Frustrated O(8) quantum rotors on the kagome lattice

Each site of the infinite kagome lattice (corner-sharing triangles) has a unit vector n with 8 components, whose squared angular momentum L² has levels l(l + 6). A site has 4 neighbours.
H = ½ Σ L_i² + 8 Σ_⟨ij⟩ n_i·n_j.
Bound the ground-state energy per site, e.

Bounds are rounded outwards (lower ones down, upper ones up). Gaps come from the printed bounds.

Write the coupling as −16n·γn, where the matrix γ has −1/4 on bonds. Since (Σ n)² ≥ 0 on each triangle, −1 ≤ γ ≤ 1/2, and dropping L² gives e ≥ −8. Next give each bond the share |γ_ij| of its ends' kinetic energy. Its ground state is rotation invariant, and there it is |γ_ij| times the pendulum L² − 32 cos θ, with cos θ = −n_i·n_j, which is tridiagonal on the zonal harmonics C_l, since cos θ C_l = ((l + 6)C_(l+1) + l C_(l−1))/(2l + 6). Its off-diagonal entries are negative, so putting any positive numbers in place of the C_l bounds it by the least ratio of a row's value to its C_l. Successive ratios C_l/C_(l−1) = 0.372, 0.292, 0.234, 0.196, 0.223, 1, 1, … give at least −11.94. The shares add up to ½ per site, so e ≥ −5.970.

Completing a square gives L_i² ≥ div F_i − F_i² for any tangent field F_i. For a matrix B = b(γ), let F_i be the part of (Bn)_i tangent to the sphere, and s = n_i·(Bn)_i. Then L_i² ≥ 7(B_ii − s) + s² − (Bn)_i², and s² − 7s ≥ −49/4. What is left of H is a quadratic form in unit vectors, which its extreme eigenvalue bounds, so
e ≥ (7/2) tr b − 49/8 − ½ max(b² + 32γ),
with the trace taken per site and the maximum over −1 ≤ γ ≤ 1/2. Closed walks give tr γ² = 4/4² = 1/4, tr γ³ = −4/4³ = −1/16, tr γ⁴ = 28/4⁴, tr γ⁵ = −60/4⁵ and tr γ⁶ = 264/4⁶, while tr γ = 0.
b = 4.33 − 3.13γ has tr b = 4.33 and b² + 32γ = 18.7489 + 4.8942γ + 9.7969γ² ≤ 23.652, so e ≥ −2.796.
b = 4.59 − 3.71γ − 1.11γ² has tr b = 4.3125 and b² + 32γ = 21.0681 − 2.0578γ + 3.5743γ² + 8.2362γ³ + 1.2321γ⁴ ≤ 22.04, so e ≥ −2.052.
b = 4.63 − 3.59γ − 1.55γ² − 0.65γ³ has tr b ≈ 4.28313 and b² + 32γ = 21.4369 − 1.2434γ − 1.4649γ² + 5.11γ³ + 7.0695γ⁴ + 2.015γ⁵ + 0.4225γ⁶ ≤ 21.603, so e ≥ −1.936.
The spherical model's b = √(21.16 − 32γ) has tr b ≥ 4.2390 by Gauss quadrature, so e ≥ −1.869.

From above, independent rotors with |ψ|² = exp(κ cos θ), about axes that sum to zero on each triangle, have ⟨cos θ⟩ = m(κ) = I₄(κ)/I₃(κ) and energy (7/8)κm − 8m². At κ = 2.4, m = 0.2807 and e ≤ −0.040. Let |ψ|² be the distribution of the directions of Gaussian vectors, each component with covariance R = (16 + 6.9 − 32γ)^(−1/2). Their correlation ρ ≤ −0.17646 across bonds gives ⟨n_i·n_j⟩ = (1225π/4096)ρ ₂F₁(½, ½; 5; ρ²) ≤ −0.16605. The kinetic energy is ⅛ of the Fisher information under rotations, which forgetting the lengths can't raise. So it is at most 7(R_ii (R⁻¹)_ii − 1) ≤ 1.1265, and e ≤ 1.1265 − 16 × 0.16605 ≤ −1.530.

The table collects the lower bounds, by the degree of b. Gaps to −1.530 are relative to the best trial state's |e|, 1.530.
method | e ≥ | gap | seconds
single bonds | −5.970 | 290% | –
degree 1 | −2.796 | 83% | 0.005
degree 2 | −2.052 | 34% | 0.009
degree 3 | −1.936 | 27% | 0.01
degree 5 | −1.875 | 23% | 0.02
degree 8 | −1.869 | 22% | 0.08
square root | −1.869 | 22% | 0.09
So −1.869 ≤ e ≤ −1.530. Second-order perturbation theory gives −(2 × 64)/56 ≈ −2.286, below the proved floor.

With the coupling scaled, and the better lower bound's gap relative to the size of the upper bound:
factor | e ≥ (bonds) | e ≥ (square root) | e ≤ | state | gap
1/8 | −0.1408 | −0.0392 | −0.0304 | Gaussian | 29%
1/4 | −0.541 | −0.150 | −0.117 | Gaussian | 28%
1/2 | −1.922 | −0.551 | −0.438 | Gaussian | 26%
2 | −16.25 | −5.71 | −4.83 | Gaussian | 18%
4 | −40.12 | −15.56 | −13.62 | Gaussian | 14%
16 | −204.40 | −90.15 | −81.85 | Gaussian | 10%